Confinement by zero-point motion across flat valleys

(a) A particle in four dimensions has H = −∇² + V with V = x²z²/2 + x²u²/2 + y²z²/2 + 8y²u² (ħ²/2m = 1). E₀ is its lowest energy. V vanishes along every axis. Show that the spectrum is discrete all the same, and enclose E₀.
(b) As in (a), with V = 2x²z² + x²u²/2 + y²z²/2 + 8y²u².

Bounds are rounded outwards (lower ones down, upper ones up), and the constant 1.018 is rounded down. Percentage gaps come from the rounded numbers as printed.

(a) Split each term 2kx²y² of V into equal halves. One borrows a share s of y's kinetic energy, with −s∂²/∂y² + kx²y² ≥ √(sk)|x|, and the other borrows likewise from x. What is left separates, and −μ∂²/∂x² + g|x| ≥ 1.018(μg²)^(1/3) by the first zero of Ai′. That operator has a discrete spectrum, so H has too.

Let x lend 1/4, y lend 1/4, z lend 1/4 and u lend 1/4 to each term that contains it. Then
  x: μ = 1 − 2(1/4) = 1/2, g = √((1/4)·(1/4)) + √((1/4)·(1/4)) = 1/4 + 1/4 = 1/2, μg² = 1/8
  y: μ = 1 − 2(1/4) = 1/2, g = √((1/4)·(1/4)) + √((1/4)·4) = 1/4 + 1 = 5/4, μg² = 25/32
  z: μ = 1 − 2(1/4) = 1/2, g = √((1/4)·(1/4)) + √((1/4)·(1/4)) = 1/4 + 1/4 = 1/2, μg² = 1/8
  u: μ = 1 − 2(1/4) = 1/2, g = √((1/4)·(1/4)) + √((1/4)·4) = 1/4 + 1 = 5/4, μg² = 25/32
so E₀ ≥ 1.018[(1/8)^(1/3) + (25/32)^(1/3) + (1/8)^(1/3) + (25/32)^(1/3)] > 2.89.

Upper bound. Let ψ² be Gaussian with variances (α, β, δ, ε) and mean 0, so that its kinetic energy is 1/(4α) + 1/(4β) + 1/(4δ) + 1/(4ε). Here ⟨V⟩ = αδ/2 + αε/2 + βδ/2 + 8βε. With α = 2/3, β = 1/3, δ = 2/3 and ε = 1/3, E₀ ≤ (3/8 + 3/4 + 3/8 + 3/4) + (2/9 + 1/9 + 1/9 + 8/9) = 43/12 < 3.59.

So 2.89 ≤ E₀ ≤ 3.59, a gap of 19% of the upper bound.

(b) Let x lend 1/4, y lend 1/4, z lend 1/4 and u lend 1/4 to each term that contains it. Then
  x: μ = 1 − 2(1/4) = 1/2, g = √((1/4)·1) + √((1/4)·(1/4)) = 1/2 + 1/4 = 3/4, μg² = 9/32
  y: μ = 1 − 2(1/4) = 1/2, g = √((1/4)·(1/4)) + √((1/4)·4) = 1/4 + 1 = 5/4, μg² = 25/32
  z: μ = 1 − 2(1/4) = 1/2, g = √((1/4)·1) + √((1/4)·(1/4)) = 1/2 + 1/4 = 3/4, μg² = 9/32
  u: μ = 1 − 2(1/4) = 1/2, g = √((1/4)·(1/4)) + √((1/4)·4) = 1/4 + 1 = 5/4, μg² = 25/32
so E₀ ≥ 1.018[(9/32)^(1/3) + (25/32)^(1/3) + (9/32)^(1/3) + (25/32)^(1/3)] > 3.20.

Upper bound. Here ⟨V⟩ = 2αδ + αε/2 + βδ/2 + 8βε. With α = 1/2, β = 1/3, δ = 1/2 and ε = 1/3, E₀ ≤ (1/2 + 3/4 + 1/2 + 3/4) + (1/2 + 1/12 + 1/12 + 8/9) = 73/18 < 4.06.

So 3.20 ≤ E₀ ≤ 4.06, a gap of 21% of the upper bound.